SU(4) electrons at fillings 2/5, 4/5 and 11/10 of graphene's N = 1 Landau level, near a stronger dielectric

Electrons with four degenerate flavours on the infinite plane are confined to graphene's N = 1 Landau level, with ν particles per flux quantum. Lengths are in magnetic lengths ℓ, and energies in e²/ℓ. A half-space with 3 times the host's permittivity begins at distance 0.3, which gives each unit charge an image −0.5. The pair potential is v(r) = 1/r − 0.5/√(r² + 0.36), with transform v̂(k) = 2π(1 − 0.5 exp(−0.6k))/k. The level's form factor is F = 1 − (1/4)x, with x = k². We bound ε, the least interaction energy per particle less the uniform mean field, over all flavour states, in this projected model.

Bounds are rounded outwards: lower ones and their terms down, and upper ones (the trial states' energies) up. Gaps and percentages come from the printed numbers.

The guiding centres Rⱼ have a structure factor s = ⟨|Σⱼ exp(ik·Rⱼ)|²⟩/N ≥ 0, averaged over angles and without the mean density's peak. Write x = k² and [f] = ∫s f exp(−x/2) dx. A particle has on average aₘ = 2ν − 2(−1)ᵐ + [Lₘ] ≥ 0 partners of relative angular momentum m, with Laguerre's Lₘ(x). Swapping a pair's flavours gives −(−1)ᵐ, so the SU(4) generators' structure factor, also nonnegative, has moments [Lₘ]′ = 15/2 − (5/4)aₘ for even m and −15/2 + (3/4)aₘ for odd m. With U = (1 − (1/4)x)² v̂/(4π), ε = ε₀ + [U]/2, where ε₀ = −½∫U exp(−x/2) dx = −0.27222, rounded down. Since s ≥ 0, any W ≤ U has [W] ≤ [U], and any Y ≥ 0 has [Y] ≥ 0. A certificate is a W whose moment the constraints bound from below. Interval arithmetic proves each inequality for all x > 0.

ν = 2/5.
W = 0.1451275L₀ + 0.05971L₁ + 0.02608L₂ + 0.00212L₃ = 0.2330375 − 0.11823x + 0.03244x²/2 − 0.00212x³/6 ≤ U
Y = 0.00001L₀ ≥ 0

x | 0.5 | 1 | 2 | 3.1 | 4 | 7 | 12.9
U | 0.3643 | 0.2041 | 0.0695 | 0.0119 | 0 | 0.0954 | 0.6492
W | 0.1779 | 0.1307 | 0.0586 | 0.0119 | −0.0030 | 0.0790 | 0.6485
Y | 0.00001 | 0.00001 | 0.00001 | 0.00001 | 0.00001 | 0.00001 | 0.00001

So [W] − [Y]′ = 0.21868 − 0.466075ν + 0.14514a₀ + 0.05971a₁ + 0.02608a₂ + 0.00212a₃, and ε ≥ −0.27222 + 0.01612 = −0.25610.

ν = 4/5. No short certificate was found that gains much.

ν = 11/10. No short certificate was found that gains much.

Upper bounds come from Hartree–Fock states with full flavours and one partly filled. Uniform occupation f of a flavour gives its particles fε₀. Each crystal starts as named and is iterated towards self-consistency, which changes its pattern where marked.

State | ν = 2/5 | ν = 4/5 | ν = 11/10
uniform occupation | −0.1088 | −0.2177 | −0.2499
stripes | −0.2015 (period 4.1) | −0.2426 (period 4.8) | −0.2575 (period 6.4)
triangular Wigner crystal | −0.2167 | −0.2489 (of holes) | −0.2593
triangular crystal of 2-particle bubbles | −0.1962 | −0.2331 (of holes) | −0.2588 (relaxed to a honeycomb)
triangular crystal of 3-particle bubbles | −0.1726 | – | –

Optimized lower bounds follow, first from the pair constraints up to a given m, and last with one group of them left out.

Constraints | ν = 2/5 | ν = 4/5 | ν = 11/10 | Time
s ≥ 0 alone | −0.2723 | −0.2723 | −0.2723 | –
m ≤ 1 | −0.2685 | −0.2723 | −0.2723 | 0.06 s
m ≤ 3 | −0.2561 | −0.2723 | −0.2723 | 0.07 s
m ≤ 5 | −0.2561 | −0.2723 | −0.2723 | 0.07 s
m ≤ 7 | −0.2560 | −0.2723 | −0.2723 | 0.1 s
m ≤ 11 | −0.2559 | −0.2723 | −0.2723 | 0.2 s
m ≤ 15 | −0.2559 | −0.2723 | −0.2723 | 0.2 s
m ≤ 19 | −0.2559 | −0.2723 | −0.2723 | 0.2 s
m ≤ 18 without aₘ ≥ 0 | −0.2723 | −0.2723 | −0.2723 | –
m ≤ 19 without the flavour channel | −0.2559 | −0.2723 | −0.2723 | –

With gaps relative to the best trial energy:
At ν = 2/5, −0.2559 ≤ ε ≤ −0.2167 (18%); at maximal polarization, the pair constraints of the one partly filled flavour give ε ≥ −0.2527.
At ν = 4/5, −0.2723 ≤ ε ≤ −0.2489 (9.4%); at maximal polarization, the pair constraints of the one partly filled flavour give ε ≥ −0.2514.
At ν = 11/10, −0.2723 ≤ ε ≤ −0.2593 (5.0%); at maximal polarization, the pair constraints of the one partly filled flavour give ε ≥ −0.2596.

The first amplitudes at the relaxations' optima are uncertified, and 0 means under 0.0005. They're left out for ν = 4/5 and ν = 11/10.

m | 0 | 1 | 2 | 3 | 4 | 5 | 6 | 7
pseudopotential Vₘ | 0.430 | 0.281 | 0.206 | 0.152 | 0.128 | 0.114 | 0.103 | 0.0955
ν = 2/5: aₘ with pair constraints | 0 | 0 | 0 | 0.07 | 5.83 | 0 | 0 | 0
in the best trial state | 0 | 0.58 | 0 | 2.01 | 0 | 2.11 | 0 | 1.28